Sharing out the kinetic energy in H₉⁸⁺ as a heptagonal bipyramid

Nuclei 1–7 (charge 1) are at height z = 0, 1.15 from the z axis, at azimuths 0°, 360/7°, …, 2160/7°; nucleus 8 (charge 1) is at (0,0,1); nucleus 9 (charge 1) is at (0,0,−1). They are held fixed. An electron in ℝ³, at distances r₁, …, r₉ from them, has H = −½Δ − 1/r₁ − … − 1/r₉ in atomic units. How well do fragments of fewer than 9 nuclei bound its ground energy E from below?

Bounds are rounded outwards (lower ones down, upper ones up). Gaps, and the percentages of them closed, come from the printed bounds.

The point group D₇h makes the sites within {1–7} and {8,9} equivalent. The distances are
site | to 1–7 | to 8,9
1 | 0.998 (×2), 1.80 (×2), 2.24 (×2) | 1.52 (×2)
8 | 1.52 (×7) | 2

If H is an average of Hamiltonians with charges on fewer sites, E is at least the average of their ground energies, since H's ground state is a trial state for each of these fragments. If each fragment's weight is shared among its images under D₇h, it's enough to match the total charges 7 on {1–7} and 2 on {8,9}. Single atoms do best with charge 9 each and the weights 7/9 and 2/9, which gives E ≥ −40.5. For more sites, a search with linear programs picks weights, and charges in steps of 0.5. Beyond pairs it skips some sets of sites, favouring the most spread out. Pairs are certified in spheroidal coordinates, larger fragments by Birman–Schwinger.

With nearest-neighbour pairs:
−½Δ − 4.5/r₁ − 4.5/r₂ (sites 0.998 apart) ≥ −15.33, weight 5/9
−½Δ − 4.5/r₁ − 4.5/r₈ (sites 1.52 apart) ≥ −13.21, weight 4/9
The charges add up: (5/9)(9) + (4/9)(4.5) = 7 on {1–7}; (4/9)(4.5) = 2 on {8,9}. So E ≥ −(5/9)(15.33) − (4/9)(13.21) ≥ −14.39.

With all pairs:
−½Δ − 4.5/r₁ − 4.5/r₄ (sites 2.24 apart) ≥ −12.15, weight 7/9
−½Δ − 4.5/r₈ − 4.5/r₉ (sites 2 apart) ≥ −12.40, weight 2/9
The charges add up: (7/9)(9) = 7 on {1–7}; (2/9)(9) = 2 on {8,9}. So E ≥ −(7/9)(12.15) − (2/9)(12.40) ≥ −12.21.

With triples:
−½Δ − 3/r₁ − 3/r₃ − 3/r₅ (sites 1.80, 2.24, 1.80 apart) ≥ −8.03, weight 2/3
−½Δ − 3/r₁ − 3/r₈ − 3/r₉ (sites 1.52, 1.52, 2 apart) ≥ −8.75, weight 1/3
The charges add up: (2/3)(9) + (1/3)(3) = 7 on {1–7}; (1/3)(6) = 2 on {8,9}. So E ≥ −(2/3)(8.03) − (1/3)(8.75) ≥ −8.27.

With quadruples:
−½Δ − 2/r₁ − 2/r₃ − 2/r₅ − 1.5/r₈ (sites 1.80, 2.24, 1.52, 1.80, 1.52, 1.52 apart) ≥ −5.80, weight 4/19
−½Δ − 2.5/r₁ − 2.5/r₃ − 2.5/r₅ − 2/r₈ ≥ −7.83, weight 14/19
−½Δ − 2/r₁ − 2/r₄ − 2/r₈ − 2/r₉ (sites 2.24, 1.52, 1.52, 1.52, 1.52, 2 apart) ≥ −6.34, weight 1/19
The charges add up: (4/19)(6) + (14/19)(7.5) + (1/19)(4) = 7 on {1–7}; (4/19)(1.5) + (14/19)(2) + (1/19)(4) = 2 on {8,9}. So E ≥ −(4/19)(5.80) − (14/19)(7.83) − (1/19)(6.34) ≥ −7.33.

All 9 nuclei together, with 20 Sturmian shells each, give −6.60829 ≤ E ≤ −6.60730 in 2.5 s. Gaps are measured from −6.60730.
fragments | site sets tried | lower | gap/(−E) | previous gap closed | added time
atoms | 2 | −40.5 | 513% | – | –
nearest-neighbour pairs | 2 | −14.39 | 118% | 77% | 0.2 s
all pairs | 5 | −12.21 | 85% | 28% | 0.3 s
triples | 4 | −8.27 | 25% | 70% | 8.1 s
quadruples | 5 | −7.33 | 11% | 57% | 20 s

By weight, the chosen pairs are 2.19 apart, against 1.63 over all 36 pairs. Searching again without one pair and its equivalents takes −12.21 to −12.63 for {8,9} and −12.62 for {1,4}. The pair bound lets each fragment choose its own state, with these uncertified moments:
state | ⟨−½Δ⟩ | ⟨1/r⟩ at 1–7 | ⟨1/r⟩ at 8,9
{1,4}, charges 4.5, 4.5 | 10.1 | 2.47 | –
{8,9}, charges 4.5, 4.5 | 9.99 | – | 2.49
all 9 | 1.1 | 0.855 | 0.879
On average they pay 10.1 of kinetic energy for 22.3 of attraction, where the real state pays 1.1 for 7.7.

The nuclei repel by at least 23.71, so the −14.39 from nearest-neighbour pairs, unlike the atoms' bound, puts this geometry above −0.5, the energy of hydrogen and 8 distant bare nuclei.